Ising model on the hcp lattice, with J₁, J₁′, J₃, J₄ and J₅

The infinite hcp lattice consists of the integer points (x, y, z) with x − y ≡ 0 mod 3 for even z and x − y ≡ 1 mod 3 for odd z, with metric R² = x² + xy + y² + 2z². Each site has a spin σ = ±1, and H = Σ J σᵢσⱼ, counting each pair once, with couplings labelled by symmetry class.

class | R² | example | pairs per site
1 | 3 | (0,0,0) to (1,1,0), Δz = 0 | 3
1′ | 3 | (0,0,0) to (1,0,1), Δz = ±1 | 3
3 | 8 | (0,0,0) to (0,0,2) | 1
4 | 9 | (0,0,0) to (2,1,1), Δz = ±1 | 6
5 | 11 | (0,0,0) to (1,1,2) | 6

Bound the ground-state energy per site, E₀, for (J₁, J₁′, J₃, J₄, J₅) = (3, −3, 1, 1, 1), (6, 3, −1, 1, −2), (5, −2, 1, −1, −1) and (3, 1, 1, −2, 2).

With spatial averages C = ⟨σᵢσⱼ⟩, the energy per site is E = 3J₁C₁ + 3J₁′C₁′ + J₃C₃ + 6J₄C₄ + 6J₅C₅. An inequality that holds in every state of a small cluster can be averaged over all the cluster's symmetry images. That makes it a linear constraint on these moments in any configuration, periodic or not. Below, a, b, c, … are the values on a cluster's sites, in order, and brackets give the classes of their pairs. Each step adds a constraint that the last optimum violates, and minimizes E again. The steps were picked from a wider search, with the final certificate known.

For (3, −3, 1, 1, 1), E = 9C₁ − 9C₁′ + C₃ + 6C₄ + 6C₅. Term by term, E ≥ −31 at the moments (C₁, C₁′, C₃, C₄, C₅) = (−1, 1, −1, −1, −1).
On the equilateral triangle a (0,0,0), b (1,1,0), c (1,0,1) [ab in class 1; ac, bc in 1′], ⟨(a+b−c)²⟩ = 3 + 2C₁ − 4C₁′ ≥ 1, as the sum is odd, so L₁ = 1 + C₁ − 2C₁′ ≥ 0. It was −2 at the last optimum; now linear programming gives E ≥ −22 at (−1, 0, −1, −1, −1).
On the triangle a (−1,2,0), b (2,1,1), c (0,0,2) [ab, bc in 4; ac in 5], (a+b+c)² ≥ 1 gives L₂ = 1 + 2C₄ + C₅ ≥ 0. It was −2; now E ≥ −16 at (−1, 0, −1, 0, −1).
On (0,0,0), (1,1,0), (−1,2,0) [all pairs in class 1], (a+b+c)² ≥ 1 gives L₃ = 1 + 3C₁ ≥ 0. It was −2; now E ≥ −13 at (−1/3, 1/3, −1, 0, −1).
On (0,0,0), (1,0,1), (1,1,2) [ab, bc in 1′; ac in 5], (a−b+c)² ≥ 1 gives L₄ = 1 − 2C₁′ + C₅ ≥ 0. It was −2/3; now E ≥ −11 at (−1/3, 1/3, −1, −1/3, −1/3).
On (0,0,0), (1,0,1), (0,0,2) [ab, bc in 1′; ac in 3], (a−b+c)² ≥ 1 gives L₅ = 1 − 2C₁′ + C₃ ≥ 0. It was −2/3; now E ≥ −31/3 at (−1/3, 1/3, −1/3, −1/3, −1/3).
On a (2,−1,0), b (0,0,0), c (1,1,0), d (1,0,1), e (0,0,2) [ab, ac, bc in 1; ad, bd, cd, de in 1′; be in 3; ae, ce in 5], ⟨(a+b+c−d+e)²⟩ = 5 + 6C₁ − 8C₁′ + 2C₃ + 4C₅ ≥ 1, so L₆ = 2 + 3C₁ − 4C₁′ + C₃ + 2C₅ ≥ 0. It was −4/3; now E ≥ −9 at (−1/3, 1/3, 1, −1/3, −1/3).
The certificate is E + 9 = (3/2)L₁ + 3L₂ + L₃ + (3/2)L₆ + (1/2)(1 − C₃), in which no term is negative. From above, a search of periodic cells suggests σ = −1 only where y ≡ 0, 1 mod 4 (8-site cell). Per cell 16 of 24, 8 of 24, 0 of 8, 32 of 48 and 32 of 48 pairs are antiparallel, which matches the optimum, so E₀ = −9.
Relative to the ordering energy (a uniformly random configuration’s energy minus this one’s), 9, the gap went 244%, 144%, 78%, 44%, 22%, 15%, 0, and dropping one constraint reopens it to 22% (L₁), 56% (L₂), 22% (L₃) or 15% (L₆). For general couplings the multipliers are (6J₄ − 3J₁′ − 12J₅)/2 on L₁, 3J₄ on L₂, (2J₁ + J₁′ + J₄ − 2J₅)/2 on L₃, (6J₅ − 3J₄)/2 on L₆ and (6J₅ − 2J₃ − 3J₄)/2 on (1 − C₃). Varying J₁′ alone, the proof holds for −5 ≤ J₁′ ≤ −2.

For (6, 3, −1, 1, −2), E = 18C₁ + 9C₁′ − C₃ + 6C₄ − 12C₅. With L₁ to L₆, E ≥ −34 at (−1/3, −1, 1, −1, 1).
On (0,0,0), (−1,2,0), (1,1,2) [ab in 1; ac, bc in 5], (a+b−c)² ≥ 1 gives L₇ = 1 + C₁ − 2C₅ ≥ 0. It was −4/3; now E ≥ −24 at (−1/3, −1, 1, −2/3, 1/3).
On the sites of L₁, (a+b+c)² ≥ 1 gives L₈ = 1 + C₁ + 2C₁′ ≥ 0. It was −4/3; now E ≥ −18 at (−1/3, −1/3, 1, −2/3, 1/3).
On (0,0,0), (−1,2,0), (2,1,1) [ab in 1; ac, bc in 4], (a+b+c)² ≥ 1 gives L₉ = 1 + C₁ + 2C₄ ≥ 0. It was −2/3; now E ≥ −16 at (−1/3, −1/3, 1, −1/3, 1/3).
On (0,0,0), (1,1,0), (0,0,2) [ab in 1; ac in 3; bc in 5], (a+b−c)² ≥ 1 gives L₁₀ = 1 + C₁ − C₃ − C₅ ≥ 0. It was −2/3; now E ≥ −46/3 at (−1/3, −1/3, 1/3, −1/3, 1/3).
On a (1,0,−1), b (1,1,0), c (2,2,0), d (0,3,0), e (1,0,1) [bc, bd, cd in 1; ab, be in 1′; ae in 3; ac, ad, ce, de in 4], ⟨(a+b+c+d+e)²⟩ = 5 + 6C₁ + 4C₁′ + 2C₃ + 8C₄ ≥ 1, so L₁₁ = 2 + 3C₁ + 2C₁′ + C₃ + 4C₄ ≥ 0. It was −2/3; now E ≥ −43/3 at (−1/3, −1/3, 1/3, −1/6, 1/3).
On a (0,0,0), b (1,1,0), c (−1,2,0), d (0,0,2), e (1,1,2) [ab, ac, bc, de in 1; ad, be in 3; ae, bd, cd, ce in 5], ⟨(a+b+c−d−e)²⟩ = 5 + 8C₁ − 4C₃ − 8C₅ ≥ 1, so L₁₂ = 1 + 2C₁ − C₃ − 2C₅ ≥ 0. It was −2/3; now E ≥ −38/3 at (−1/3, −1/3, −1/3, 0, 1/3).
On the triangular bipyramid a (1,0,−1), b (2,−1,0), c (0,0,0), d (1,1,0), e (1,0,1) [bc, bd, cd in 1; ab, ac, ad, be, ce, de in 1′; ae in 3], ⟨(a+b+c+d+e)²⟩ = 5 + 6C₁ + 12C₁′ + 2C₃ ≥ 1, so L₁₃ = 2 + 3C₁ + 6C₁′ + C₃ ≥ 0. It was −4/3; now E ≥ −34/3 at (−1/3, −1/9, −1/3, −1/9, 1/3).
The certificate is E + 34/3 = (1/3)L₃ + (5/2)L₇ + (3/2)L₁₁ + (7/2)L₁₂ + L₁₃. Take σ = −1 only where 2x − z ≡ 0, 2, 5 mod 6 (6-site cell). Per cell 12 of 18, 10 of 18, 4 of 6, 20 of 36 and 12 of 36 pairs are antiparallel, which matches the optimum, so E₀ = −34/3.
Relative to the ordering energy, 34/3, the gap went 200%, 112%, 59%, 41%, 35%, 26%, 12%, 0, and dropping one constraint reopens it to 2.0% (L₃), 19% (L₇), 12% (L₁₁), 21% (L₁₂) or 12% (L₁₃). The simpler choice of σ = −1 only where z ≡ 0 mod 2 (2-site cell) has moments (1, −1, 1, −1, 1), so the certificate's nonzero term is L₃ = 4, and it lies (1/3)·4 = 4/3 above the lower bound.

For (5, −2, 1, −1, −1), E = 15C₁ − 6C₁′ + C₃ − 6C₄ − 6C₅. With L₁ to L₁₃, E ≥ −46/3 at (−1/3, 1/3, −1/3, 1, 1/3).
On the sites of L₉, (a+b−c)² ≥ 1 gives L₁₄ = 1 + C₁ − 2C₄ ≥ 0. It was −4/3; now E ≥ −34/3 at (−1/3, 1/3, −1/3, 1/3, 1/3).
On the sites of L₁₃, ⟨(b+c+d−a−e)²⟩ = 5 + 6C₁ − 12C₁′ + 2C₃ ≥ 1, so L₁₅ = 2 + 3C₁ − 6C₁′ + C₃ ≥ 0. It was −4/3; now E ≥ −10 at (−1/3, 1/9, −1/3, 1/3, 1/3).
On the sites of L₁₁, ⟨(b+c+d−a−e)²⟩ = 5 + 6C₁ − 4C₁′ + 2C₃ − 8C₄ ≥ 1, so L₁₆ = 2 + 3C₁ − 2C₁′ + C₃ − 4C₄ ≥ 0. It was −8/9; now E ≥ −26/3 at (−1/3, 1/9, −1/3, 1/9, 1/3).
The certificate is E + 26/3 = (5/3)L₃ + 2L₇ + L₁₂ + (1/2)L₁₅ + (3/2)L₁₆. Take σ = −1 only where x + z ≡ 0 mod 3 (6-site cell). Per cell 12 of 18, 8 of 18, 4 of 6, 16 of 36 and 12 of 36 pairs are antiparallel, which matches the optimum, so E₀ = −26/3.
Relative to the ordering energy, 26/3, the gap went 77%, 31%, 15%, 0, and dropping one constraint reopens it to 9.6% (L₃), 15% (L₇), 7.7% (L₁₂), 7.7% (L₁₅) or 15% (L₁₆). As C₁′ = 1/9 + (2/9)L₃ + (1/6)L₇ − (1/6)L₁₂ − (1/6)L₁₅, any configuration within ε of E₀ has 1/9 − (1/3)ε ≤ C₁′ ≤ 1/9 + (2/15)ε.

For (3, 1, 1, −2, 2), E = 9C₁ + 3C₁′ + C₃ − 12C₄ + 12C₅. With L₁ to L₁₆, E ≥ −97/5 at (−1/3, −1/5, 1/5, 1/3, −1).
On the sites of L₂, (a−b+c)² ≥ 1 gives L₁₇ = 1 − 2C₄ + C₅ ≥ 0. It was −2/3; now E ≥ −77/5 at (−1/3, −1/5, 1/5, 0, −1).
On the sites of L₇, (a+b+c)² ≥ 1 gives L₁₈ = 1 + C₁ + 2C₅ ≥ 0. It was −4/3; now E ≥ −23/2 at (−1/3, −1/6, 0, 1/3, −1/3).
On the sites of L₆, ⟨(a+b+c+d+e)²⟩ = 5 + 6C₁ + 8C₁′ + 2C₃ + 4C₅ ≥ 1, so L₁₉ = 2 + 3C₁ + 4C₁′ + C₃ + 2C₅ ≥ 0. It was −1/3; now E ≥ −101/9 at (−1/3, −1/9, 1/9, 1/3, −1/3).
On a (0,0,0), b (1,1,0), c (−1,2,0), d (2,1,1), e (0,0,2) [ab, ac, bc in 1; bd in 1′; ae in 3; ad, cd, de in 4; be, ce in 5], ⟨(a+b+c−d+e)²⟩ = 5 + 6C₁ − 2C₁′ + 2C₃ − 6C₄ + 4C₅ ≥ 1, so L₂₀ = 2 + 3C₁ − C₁′ + C₃ − 3C₄ + 2C₅ ≥ 0. It was −4/9; now E ≥ −167/15 at (−1/3, −1/5, 7/15, 1/3, −1/3).
On a (2,−1,0), b (0,0,0), c (1,1,0), d (1,0,1), e (0,0,2), f (1,1,2) [ab, ac, bc, ef in 1; ad, bd, cd, de, df in 1′; be, cf in 3; ae, af, bf, ce in 5], ⟨(2a+b+c+d+e+f)²⟩ = 9 + 12C₁ + 12C₁′ + 4C₃ + 12C₅ ≥ 1, so L₂₁ = 2 + 3C₁ + 3C₁′ + C₃ + 3C₅ ≥ 0. It was −2/15; now E ≥ −11 at (−1/3, −1/3, 1, 1/3, −1/3).
The certificate is E + 11 = (3/2)L₃ + 6L₁₇ + (3/2)L₁₈ + L₂₁. Take σ = −1 only where y + 2z ≡ 0, 1 mod 4 (8-site cell). Per cell 16 of 24, 16 of 24, 0 of 8, 16 of 48 and 32 of 48 pairs are antiparallel, which matches the optimum, so E₀ = −11.
Relative to the ordering energy, 11, the gap went 76%, 40%, 4.5%, 2.0%, 1.2%, 0, and dropping one constraint reopens it to 55% (L₁₇), 12% (L₁₈) or 1.2% (L₂₁). Dropping just L₃ costs nothing. For general couplings the multipliers are (2J₁ − J₁′ − J₄ − 2J₅)/2 on L₃, J₁′ − J₃ on L₁₃, −3J₄ on L₁₇, (3J₁′ − 6J₃ + 3J₄ + 6J₅)/2 on L₁₈ and 2J₃ − J₁′ on L₂₁. Varying J₃ alone, the proof holds for 1/2 ≤ J₃ ≤ 1.

The searches whose results were kept took 0.8 s.